A quantum Hall bilayer at total filling 1 of the n = 1 Landau level, with softened Coulomb repulsion

Spin-polarized electrons, half in each of two infinite planes, are confined to the n = 1 Landau level, at total filling ν = 1, with no tunnelling. Lengths are in magnetic lengths ℓ, and energies in e²/ℓ. The Coulomb law is softened over a length 0.8. The pair potential is v(r) = 1/√(r² + 0.64), with transform v̂(k) = 2π exp(−0.8k)/k. The level's form factor is F = 1 − (1/2)x, with x = k². Between the layers it is v_o = v(√(r² + d²)), for separations d = 0.4, 1 and 4. We bound ε, the least interaction energy per particle less the uniform mean field, in this projected model.

Bounds are rounded outwards: lower ones and their terms down, and upper ones (the trial states' energies) up. Gaps and percentages come from the printed numbers.

A particle has on average aₘ ≥ 0 partners of relative angular momentum m in its own layer, and bₘ ≥ 0 in the other. The guiding centres Rⱼ have three nonnegative structure factors s = ⟨|Σⱼσⱼ exp(ik·Rⱼ)|²⟩/N, averaged over angles. In s₊, σ = 1 and the mean density's peak is removed; in s₋, σ = ±1 by layer; and in sₓ, σ flips the layer. With [f] = ∫s f exp(−x/2) dx, x = k² and Laguerre's Lₘ(x),

aₘ = 1 − 2(−1)ᵐ + ([Lₘ]₊ + [Lₘ]₋)/2, bₘ = 1 + ([Lₘ]₊ − [Lₘ]₋)/2, [Lₘ]ₓ = (−1)ᵐ(2 − bₘ).

The last relation holds because swapping a pair's labels is, by the statistics, swapping its positions. Likewise aₘ = 0 for even m. With U_± = F²(v̂ ± v̂_o)/(8π), ε = ε₀ + ([U₊]₊ + [U₋]₋)/2, where ε₀ = −½∫(U₊ + U₋) exp(−x/2) dx = −0.264697, rounded down. Since s ≥ 0, any W ≤ U has [W] ≤ [U], and any Y ≥ 0 has [Y] ≥ 0. A certificate is a W whose moment the constraints bound from below. Interval arithmetic proves each inequality for all x > 0.

d = 0.4.
W₊ = 0.0014335L₀ − 0.000168L₁ + 0.001983L₂ − 0.000238L₃ − 0.000127L₄ + 0.000098L₅ − 0.000151L₆ + 0.0000005L₇ = 0.002831 − 0.0021635x − 0.0007675x²/2 + 0.0027685x³/6 − 0.0018845x⁴/24 + 0.0007975x⁵/120 − 0.0001475x⁶/720 − 0.0000005x⁷/5040 ≤ U₊
W₋ = 0.0017055L₀ + 0.000168L₁ + 0.001309L₂ + 0.000238L₃ − 0.00011L₄ − 0.000098L₅ − 0.000063L₆ + 0.0000005L₇ = 0.00315 − 0.0021955x − 0.0005515x²/2 + 0.0024245x³/6 − 0.0015275x⁴/24 + 0.0004655x⁵/120 − 0.0000595x⁶/720 − 0.0000005x⁷/5040 ≤ U₋
Y = 0.00033L₀ − 0.000336L₁ + 0.000184L₂ − 0.000476L₃ + 0.000026L₄ + 0.000196L₅ + 0.00009L₆ − 0.000001L₇ = 0.000013 − 0.000221x + 0.002201x²/2 − 0.003353x³/6 + 0.002321x⁴/24 − 0.000715x⁵/120 + 0.000083x⁶/720 + 0.000001x⁷/5040 ≥ 0

x | 0.1 | 0.5 | 1 | 1.9 | 4.5 | 8.2 | 14.5 | 20
U₊ | 1.092 | 0.219 | 0.054 | 0.0003 | 0.061 | 0.150 | 0.207 | 0.209
W₊ | 0.003 | 0.002 | 0.001 | −0.0004 | 0.006 | 0.043 | 0.169 | −1.037
U₋ | 0.016 | 0.007 | 0.003 | 0.00002 | 0.006 | 0.020 | 0.037 | 0.044
W₋ | 0.003 | 0.002 | 0.001 | 0.00002 | 0.005 | 0.020 | 0.037 | −0.104
Y | 1×10⁻⁶ | 0.0001 | 0.0004 | 0.001 | 6×10⁻⁶ | 0.016 | 0.079 | 0.004

So [W₊]₊ + [W₋]₋ − [Y]ₓ = 0.009464 − 0.005662ν + 0.000058b₀ + 0.000858b₂ + 0.000009b₄ + 0.000002b₆ + 0.000001a₇ + 0.000001b₇, and ε ≥ −0.264697 + 0.001901 = −0.262796.

d = 1.
W₊ = 0.0043L₀ + 0.004015L₂ + 0.001055L₃ = 0.00937 − 0.011195x + 0.00718x²/2 − 0.001055x³/6 ≤ U₊
W₋ = 0.00424L₀ + 0.003955L₂ + 0.001055L₃ = 0.00925 − 0.011075x + 0.00712x²/2 − 0.001055x³/6 ≤ U₋

x | 0.5 | 1 | 2.1 | 4 | 7 | 10 | 15
U₊ | 0.1934 | 0.0454 | 0.0002 | 0.0349 | 0.0911 | 0.1228 | 0.1422
W₊ | 0.0046 | 0.0016 | 0.0001 | 0.0108 | 0.0466 | 0.0806 | 0.0558
U₋ | 0.0325 | 0.0107 | 0.0001 | 0.0156 | 0.0512 | 0.0787 | 0.1039
W₋ | 0.0046 | 0.0016 | 0.0001 | 0.0107 | 0.0459 | 0.0787 | 0.0507

So [W₊]₊ + [W₋]₋ = 0.0288 − 0.01874ν + 0.00006b₀ + 0.00006b₂ + 0.00211a₃, and ε ≥ −0.26470 + 0.00503 = −0.25967.

d = 4.
W₊ = 0.0057L₀ + 0.00535L₂ + 0.0016L₃ = 0.01265 − 0.0155x + 0.01015x²/2 − 0.0016x³/6 ≤ U₊
W₋ = 0.0058L₀ + 0.00535L₂ + 0.0016L₃ = 0.01275 − 0.0155x + 0.01015x²/2 − 0.0016x³/6 ≤ U₋
Y = 0.0001L₀ ≥ 0

x | 0.5 | 1 | 2.1 | 3.4 | 7 | 9.9 | 15
U₊ | 0.1241 | 0.0291 | 0.0001 | 0.0152 | 0.0711 | 0.1000 | 0.1231
W₊ | 0.0061 | 0.0020 | 0.00001 | 0.0081 | 0.0614 | 0.0979 | 0.0220
U₋ | 0.1018 | 0.0270 | 0.0001 | 0.0152 | 0.0711 | 0.1000 | 0.1231
W₋ | 0.0062 | 0.0021 | 0.0001 | 0.0082 | 0.0615 | 0.0980 | 0.0221
Y | 0.0001 | 0.0001 | 0.0001 | 0.0001 | 0.0001 | 0.0001 | 0.0001

So [W₊]₊ + [W₋]₋ − [Y]ₓ = 0.0378 − 0.0253ν + 0.0032a₃, and ε ≥ −0.26470 + 0.00625 = −0.25845.

Upper bounds come from Hartree–Fock states. In a coherent one every electron is in the layers' even superposition, and in a staggered one each layer has its own shifted copy of the pattern.

State | d = 0.4 | d = 1 | d = 4
coherent uniform occupation | −0.25895 | −0.2406 | −0.1856
staggered stripes | −0.24346 (period 15.1) | −0.2335 (period 5.9) | −0.2314 (period 5.1)
staggered triangular Wigner crystal | −0.23239 | −0.2317 | −0.2311
staggered square Wigner crystal | −0.23331 | −0.2327 | −0.2320
staggered square crystal of 2-particle bubbles | −0.23613 | −0.2357 | −0.2352

Optimized lower bounds follow, first from the pair constraints up to a given m, and last with one group of them left out.

Constraints | d = 0.4 | d = 1 | d = 4 | Time
s ≥ 0 alone | −0.26470 | −0.2647 | −0.2647 | –
m ≤ 1 | −0.26470 | −0.2647 | −0.2647 | 0.08 s
m ≤ 3 | −0.26305 | −0.2597 | −0.2582 | 0.2 s
m ≤ 5 | −0.26304 | −0.2597 | −0.2582 | 0.2 s
m ≤ 7 | −0.26279 | −0.2592 | −0.2582 | 0.2 s
m ≤ 11 | −0.26272 | −0.2592 | −0.2581 | 0.3 s
m ≤ 15 | −0.26272 | −0.2592 | −0.2580 | 0.6 s
m ≤ 19 | −0.26272 | −0.2592 | −0.2580 | 0.6 s
m ≤ 19 without the statistics' zeros | −0.26281 | −0.2593 | −0.2582 | –
m ≤ 18 without aₘ ≥ 0 | −0.26272 | −0.2592 | −0.2582 | –
m ≤ 19 without bₘ ≥ 0 | −0.26273 | −0.2593 | −0.2580 | –
m ≤ 19 without sₓ ≥ 0 | −0.26287 | −0.2592 | −0.2580 | –

With gaps relative to the best trial energy:
At d = 0.4, −0.26272 ≤ ε ≤ −0.25895 (1.5%).
At d = 1, −0.2592 ≤ ε ≤ −0.2406 (7.7%).
At d = 4, −0.2580 ≤ ε ≤ −0.2352 (9.7%), so the coherent uniform state (Halperin's 111) isn't the ground state.

The first amplitudes at the relaxations' optima are uncertified, and 0 means under 0.0005.

m | 0 | 1 | 2 | 3 | 4 | 5 | 6 | 7
pseudopotential Vₘ in a layer | 0.456 | 0.372 | 0.335 | 0.287 | 0.251 | 0.225 | 0.205 | 0.190
d = 0.4, Vₘ across | 0.442 | 0.365 | 0.327 | 0.283 | 0.249 | 0.224 | 0.204 | 0.189
d = 0.4, aₘ | 0 | 1.54 | 0 | 0.35 | 0 | 3.44 | 0 | 3.47
d = 0.4, bₘ | 0.01 | 2.45 | 0 | 3.60 | 0.09 | 0.49 | 0 | 0.60
d = 1, Vₘ across | 0.393 | 0.336 | 0.300 | 0.266 | 0.238 | 0.216 | 0.199 | 0.185
d = 1, aₘ | 0 | 1.51 | 0 | 0 | 0 | 4.94 | 0 | 1.97
d = 1, bₘ | 0.54 | 1.83 | 0 | 2.88 | 0.71 | 0 | 0 | 1.76
d = 4, Vₘ across | 0.207 | 0.194 | 0.184 | 0.174 | 0.166 | 0.158 | 0.151 | 0.146
d = 4, aₘ | 0 | 1.49 | 0 | 0 | 0 | 5.07 | 0 | 1.72
d = 4, bₘ | 0.84 | 1.49 | 0 | 2.26 | 1.22 | 0 | 0 | 2.20